Spin conditions in density-matrix bounds: TeH⁺, (6e, 5o)

The bond length is set to 1.68 Å. H is the Coulomb Hamiltonian of 6 electrons in the 5 natural orbitals of a CASSCF/def2-TZVP (core potential on Te) solution, averaged equally over ³A₂ and ¹A₁, with 9 inner orbitals (4 a₁, 1 a₂, 2 b₁, 2 b₂) kept full. This finite model is defined by its integrals in double precision, and its lower bounds say nothing about the continuum.

Orbitals (C2v labels; main atomic weights):
1 (a₁): Te 5sσ
2 (a₁): σ; Te 5p 55%, H 1s 42%
3 (b₁), 4 (b₂): Te 5pπ
5 (a₁): σ*; H 1s 50%, Te 5p 41%

The determinant Φ with occupations |22110⟩ and unpaired spins up lies at −267.2773 hartree. E is H's lowest triplet eigenvalue, in millihartree (mEh) from there, and −E will be called the correlation energy. How much does each way of imposing the spin tighten the lower bound, and can the bounds order the triplet and the singlet of this H?

Energy bounds are rounded outwards (lower ones down, upper ones up). The gaps and percentages that follow come from the printed numbers, and are rounded up where marked ≤.

⟨H⟩ is linear in the one- and two-electron density matrices (the moments), so its minimum under conditions that every state obeys is a lower bound, here certified in interval arithmetic. The minimizing moments are called the optimum. With annihilators a, occupations n = a†a and their total N, ⟨B†B⟩ ≥ 0 for any linear combination B of monomials aa (D), a†a† (Q) or a†a (G). For aaa (T1) or a†aa (T2), the three-electron terms cancel in ⟨B†B + BB†⟩ ≥ 0. T2′ is ⟨B†B + CC†⟩ ≥ 0, where C is of type a†aa and B adds single annihilators to it.

Full CI (12 ³A₂ functions) gives a state Ψ with the leading weights |22110⟩ 0.9750, |20112⟩ 0.0189, |21111⟩ 0.0034, |12111⟩ 0.0023, |02112⟩ 0.0004 and occupations 1.997, 1.959, 1.000, 1.000, 0.044. Ψ proves E ≤ −22.949 and is numerically exact, so a lower bound's gap to that is its own slack. The lowest singlet (¹A₁, led by |22200⟩ 0.490, |22020⟩ 0.490) is at most 22.657 and the lowest quintet (⁵A₂, led by |21111⟩ 0.962, |12111⟩ 0.034) is at most 278.3.

With only ⟨X(N − 6)⟩ = 0, for X = 1 or a†a, every spin is admitted. ⟨X(S_z − 1)⟩ = 0 admits every S ≥ 1. ⟨S²⟩ = 2 on spin-averaged moments admits mixtures, such as 2/3 singlet and 1/3 quintet (2/3×0 + 1/3×6 = 2). Those trial states give 2/3×22.657 + 1/3×278.3 ≈ 107.9, which is above E, so this mixture does no harm. One can also fix ⟨S²⟩ together with any S_z of the triplet. In the top component, S_z = 1, which is Ψ's and has 4 ↑ and 2 ↓ electrons, ⟨S₋S₊⟩ = 2 − 1×2 = 0, so ⟨XS₊⟩ = 0 as well.

Lower bounds on E, with gaps over the correlation energy:
imposed | moments | DQG | DQG+T1 | DQG+T1+T2′ | seconds | ⟨S²⟩ at DQG
no spin | 76 | −25.90 (13%) | −23.783 (3.6%) | −22.958 (0.039%) | 0.03/0.05/0.2 | 2.03
S², averaged | 76 | −25.76 (12%) | −23.340 (1.7%) | −22.957 (0.035%) | 0.03/0.05/0.2 | 2.00
S_z = 1 alone | 165 | −22.950 (≤ 0.0044%) | −22.950 (≤ 0.0044%) | −22.950 (≤ 0.0044%) | 0.08/0.1/0.4 | 2.00
S², S_z = 0 | 165 | −24.228 (5.6%) | −23.186 (1.0%) | −22.950 (≤ 0.0044%) | 0.09/0.2/0.5 | 2.00
S², S_z = 1, S₊ | 165 | −22.950 (≤ 0.0044%) | −22.950 (≤ 0.0044%) | −22.950 (≤ 0.0044%) | 0.08/0.1/0.3 | 2.00

The top component closes 99.96% of the averaged DQG gap.

With averaged moments, the DQG optimum violates T1, for example on orbitals 2 [σ], 3 [Te 5pπ] and 5 [σ*]. Take B₁ = a₅↑a₃↑a₂↓ and B₂ = a₅↑a₃↓a₂↑ (braces are anticommutators).
rounded mean of | averaged Ψ | DQG
{B₁†, B₁} = n₂↓n₃↑n₅↑ + (1−n₂↓)(1−n₃↑)(1−n₅↑) = 1 − n₂↓ − n₃↑ − n₅↑ + n₂↓n₃↑ + n₂↓n₅↑ + n₃↑n₅↑ | 0.0011 | 0.0007
{B₂†, B₂} = n₂↑n₃↓n₅↑ + (1−n₂↑)(1−n₃↓)(1−n₅↑) | 0.0027 | −0.0003
{B₁†, B₂} = [n₅↑ + (1−n₅↑)]a†₂↓a†₃↑a₃↓a₂↑ = a†₂↓a†₃↑a₃↓a₂↑ | −0.0006 | 0.0023
The last column's −0.0003 for B₂ is already impossible, and the cross term makes it worse. For B = B₁ − B₂, ⟨B†B + BB†⟩ = 0.0007 − 0.0003 − 2×0.0023 = −0.0042, against 0.0050 in the averaged Ψ.

With averaged moments, the DQG optimum violates T2, for example on orbitals 2 [σ] and 3 [Te 5pπ]. For B = a†₂↓a₃↓a₂↑, {B†, B} = n₂↑(1−n₂↓)n₃↓ + (1−n₂↑)n₂↓(1−n₃↓) = n₂↓ − n₂↑n₂↓ + n₂↑n₃↓ − n₂↓n₃↓ has the mean 0.0023 in the averaged Ψ, but −0.0012 in that optimum.

The singlet is bounded with averaged moments and ⟨S²⟩ = 0. With the top component's bounds and the two trial energies, that encloses its height above the triplet.
conditions | singlet ≥ | at least | at most
DQG | 22.640 | 22.640 − (−22.949) = 45.589 | 22.657 − (−22.950) = 45.607
DQG+T1 | 22.656 | 22.656 − (−22.949) = 45.605 | 22.657 − (−22.950) = 45.607
DQG+T1+T2′ | 22.656 | 22.656 − (−22.949) = 45.605 | 22.657 − (−22.950) = 45.607
DQG proves that the triplet is the lower of the two in these orbitals, and the last rung pins the splitting to a width of 0.002, or 0.0044% of the trial energies' difference.